Handy–Bessis bounds for the double well x⁸ + 2x⁶ − x⁴ − 4x²

A particle on the whole line has H = ½p² + V, with V = x⁸ + 2x⁶ − x⁴ − 4x² and ħ = m = 1. V has local minima of −2.41 at x ≈ ±0.884; a local maximum of 0 at x = 0. Bound the lowest level, E₀.

Bounds, including derived ones, are rounded outwards (lower ones down, upper ones up). Widths come from the printed numbers.

The lowest state has no node, so μₜ = ∫xᵗψ dx are the moments of a positive measure. For a test function h, (H − E)h = R with
  R = −0.5h″ + (x⁸ + 2x⁶ − x⁴ − 4x² − E)h.
At E = E₀, ∫Rψ dx = 0. Taking h = xᵗ for even t gives
  μₜ₊₈ + 2μₜ₊₆ − μₜ₊₄ − 4μₜ₊₂ − Eμₜ − 0.5t(t − 1)μₜ₋₂ = 0
With μ₀ = 1, in terms of E, μ₂, μ₄ and μ₆,
  μ₈ = E + 4μ₂ + μ₄ − 2μ₆
  μ₁₀ = 1 − 2E − 8μ₂ + Eμ₂ + 2μ₄ + 5μ₆
  μ₁₂ = −2 + 5E + 26μ₂ − 2Eμ₂ − 3μ₄ + Eμ₄ − 8μ₆
  μ₁₄ = 5 − 8E − 44μ₂ + 5Eμ₂ + 27μ₄ − 2Eμ₄ + 13μ₆ + Eμ₆
  μ₁₆ = −8 + 13E + E² + 82μ₂ − 4Eμ₂ − 49μ₄ + 6Eμ₄ + 14μ₆ − 4Eμ₆

Their Hankel matrix must be positive. For instance,
  μ₄μ₈ − μ₆² = Eμ₄ + 4μ₂μ₄ + μ₄² − 2μ₄μ₆ − μ₆² ≥ 0
  μ₆μ₁₀ − μ₈² = −E² − 8Eμ₂ − 2Eμ₄ + μ₆ + 2Eμ₆ − 16μ₂² − 8μ₂μ₄ + 8μ₂μ₆ + Eμ₂μ₆ − μ₄² + 6μ₄μ₆ + μ₆² ≥ 0
Where that fails, some h has R > 0, which the integral above forbids at E₀. At E = −0.7,
  h = x⁶ − 4x⁴ + 2.5x² + 4
  h″ = 30x⁴ − 48x² + 5
  R = x¹⁴ − 2x¹² − 6.5x¹⁰ + 9x⁸ + 22.2x⁶ − 31.8x⁴ + 9.75x² + 0.3
R is positive, with minimum 0.048 at x ≈ ±0.811. As h > 0 too, the local energy E + R/h exceeds E, and E₀ > −0.7 (Barta).
At E = 0,
  h = x⁸ − 7x⁶ + 15x⁴ − 4x² − 12.1
  h″ = 56x⁶ − 210x⁴ + 180x² − 8
  R = x¹⁶ − 5x¹⁴ + 29x¹⁰ − 7.1x⁸ − 108.2x⁶ + 133.1x⁴ − 41.6x² + 4
R is positive, with minimum 0.13 at x ≈ ±0.458. Here h changes sign at x ≈ ±1.42. Kept only where h < 0, so that hR < 0, the test function is a trial state of energy below E, so E₀ < 0.
The table has the best bounds found as more moments are used, each with an exactly checked h. Diagonalization guides the search for E. The interval's width is relative to the first excitation energy, E₁ − E₀ ≈ 1.24.

moments up to | largest parity block | E₀ | width | seconds
x⁸ | 3 | ≥ −2.42 | — | 0.02
x¹⁰ | 3 | ≥ −2.42 | — | 0.03
x¹² | 4 | ≥ −2.11 | — | 0.03
x¹⁴ | 4 | [−0.61, 0.82] | 1.2 | 0.04
x¹⁶ | 5 | [−0.61, −0.04] | 0.46 | 0.04
x²⁰ | 6 | [−0.344, −0.19] | 0.12 | 0.04
x²⁴ | 7 | [−0.337, −0.3054] | 0.025 | 0.05
x²⁸ | 8 | [−0.3114, −0.3058] | 0.0045 | 0.06
x³² | 9 | [−0.3106, −0.30970] | 7.3×10⁻⁴ | 0.08
x⁴⁰ | 11 | [−0.3100070, −0.309990] | 1.4×10⁻⁵ | 0.1

Any positive factor may multiply both the measure and the test function, which changes the recursion. With moments up to x²⁰, and factors scaled to the diagonalized state's size:

factor | E₀ | width
exp(−0.3x²) | [−0.38, −0.25] | 0.10
exp(−0.7x²) | [−0.41, −0.282] | 0.10
exp(−2x²) | [−0.324, −0.24] | 0.068
exp(−0.2x⁴) | [−0.336, −0.296] | 0.032
exp(−0.5x⁴) | [−0.3124, −0.3086] | 0.0031
exp(−x⁴) | [−0.3112, −0.3051] | 0.0049

With the factor exp(−0.5x⁴),
  R = −0.5h″ + 2x³h′ + (x⁸ − x⁴ − x² − E)h
  μₜ₊₈ − μₜ₊₄ + (2t − 1)μₜ₊₂ − Eμₜ − 0.5t(t − 1)μₜ₋₂ = 0
At E = −0.34,
  h = x⁸ − 4x⁶ − 4x⁴ + 12.6x² + 39
  h′ = 8x⁷ − 24x⁵ − 16x³ + 25.2x
  h″ = 56x⁶ − 120x⁴ − 48x² + 25.2
  R = x¹⁶ − 4x¹⁴ − 5x¹² + 31.6x¹⁰ − 0.66x⁸ − 69.96x⁶ + 57.44x⁴ − 10.716x² + 0.66
R is positive, with minimum 0.081 at x ≈ ±0.345. Also h > 0, so E₀ > −0.34.
At E = −0.28,
  h = x⁶ + 3x⁴ − 6x² − 21
  h′ = 6x⁵ + 12x³ − 12x
  h″ = 30x⁴ + 36x² − 12
  R = x¹⁴ + 3x¹² − 7x¹⁰ − 13x⁸ + 27.28x⁶ − 11.16x⁴ + 1.32x² + 0.12
R is positive, with minimum 0.12 at x = 0. Here h changes sign at x ≈ ±1.60, so E₀ < −0.28.

moments up to | E₀ with this factor | width | seconds
x⁸ | ≥ −1.06 | — | 0.02
x¹⁰ | [−0.69, 0.31] | 0.81 | 0.02
x¹² | [−0.69, −0.22] | 0.38 | 0.03
x¹⁴ | [−0.43, −0.288] | 0.11 | 0.03
x¹⁶ | [−0.332, −0.288] | 0.035 | 0.03
x²⁰ | [−0.3124, −0.3086] | 0.0031 | 0.04
x²⁴ | [−0.31022, −0.30989] | 2.7×10⁻⁴ | 0.05
x²⁸ | [−0.310009, −0.309989] | 1.6×10⁻⁵ | 0.06
x³² | [−0.3100044, −0.31000251] | 1.5×10⁻⁶ | 0.07
x⁴⁰ | [−0.31000300, −0.31000298] | 1.6×10⁻⁸ | 0.1

E₀ is concave in the coefficient of x⁶ in V, with slope ⟨x⁶⟩. The same method gives E₀ ≥ −0.3346757 at 1.9 and E₀ ≥ −0.2863273 at 2.1. The chords to E₀ ≤ −0.31000298 at 2 put ⟨x⁶⟩ in [0.2367, 0.2468], and diagonalization gives 0.2416.

Perturbation theory about the oscillator 8x², whose lowest state is exp(−2x²), multiplies that state by 1 + h₁ + h₂ + …, with
  h₁ = (17973x² − 612x⁴ − 1472x⁶ − 384x⁸)/12288
  h₂ = (950099220x² + 2020532661x⁴ − 328576248x⁶ − 360169488x⁸ − 50980608x¹⁰ + 28607488x¹² + 9093120x¹⁴ + 1032192x¹⁶)/2113929216
Its partial sums, of the terms as rounded, compare with the best bounds on E₀ as follows.

order | energy term | sum | (sum − nearer bound)/(E₁ − E₀)
0 and 1 | 2201/4096 ≈ 0.5374 | 0.5374 | 0.68
2 | ≈ −0.4494 | 0.0880 | 0.32
3 | ≈ −0.2193 | −0.1313 | 0.14
4 | ≈ −0.1611 | −0.2924 | 0.014
5 | ≈ 0.6390 | 0.3466 | 0.53
6 | ≈ −15.4682 | −15.1216 | −12

Let E* be the lowest level for odd states. With test functions x exp(−0.5x⁴) h,
  R = −0.5h″ + (2x³ − x⁻¹)h′ + (x⁸ − x⁴ + x² − E)h
  μₜ₊₈ − μₜ₊₄ + (2t + 1)μₜ₊₂ − Eμₜ − 0.5t(t + 1)μₜ₋₂ = 0
  μ₈ = E − μ₂ + μ₄
  μ₁₀ = 3 + Eμ₂ − 5μ₄ + μ₆
  μ₁₂ = E + 9μ₂ + μ₄ + Eμ₄ − 9μ₆
At E = 0.924,
  h = x⁸ − 4.3x⁶ + 4.66x⁴ − 11.4x² + 36.9
  h′ = 8x⁷ − 25.8x⁵ + 18.64x³ − 22.8x
  h″ = 56x⁶ − 129x⁴ + 55.92x² − 22.8
  R = x¹⁶ − 4.3x¹⁴ + 3.66x¹² + 9.9x¹⁰ − 24.584x⁸ + 21.3132x⁶ − 7.90584x⁴ + 0.8336x² + 0.1044
R is positive, with minimum 0.0092 at x ≈ ±0.711. Also h > 0, so E* > 0.924.
At E = 1.07,
  h = x⁴ + 5x² − 21.7
  h′ = 4x³ + 10x
  h″ = 12x² + 10
  R = x¹² + 5x¹⁰ − 22.7x⁸ + 4x⁶ + 45.63x⁴ − 37.05x² + 8.219
R is positive, with minimum 0.32 at x ≈ ±0.680. Here h changes sign at x ≈ ±1.67, so E* < 1.07.
Moments up to x⁴⁰ put E* in [0.92911860, 0.92911862], and E* − E₀ in [1.23912158, 1.23912162].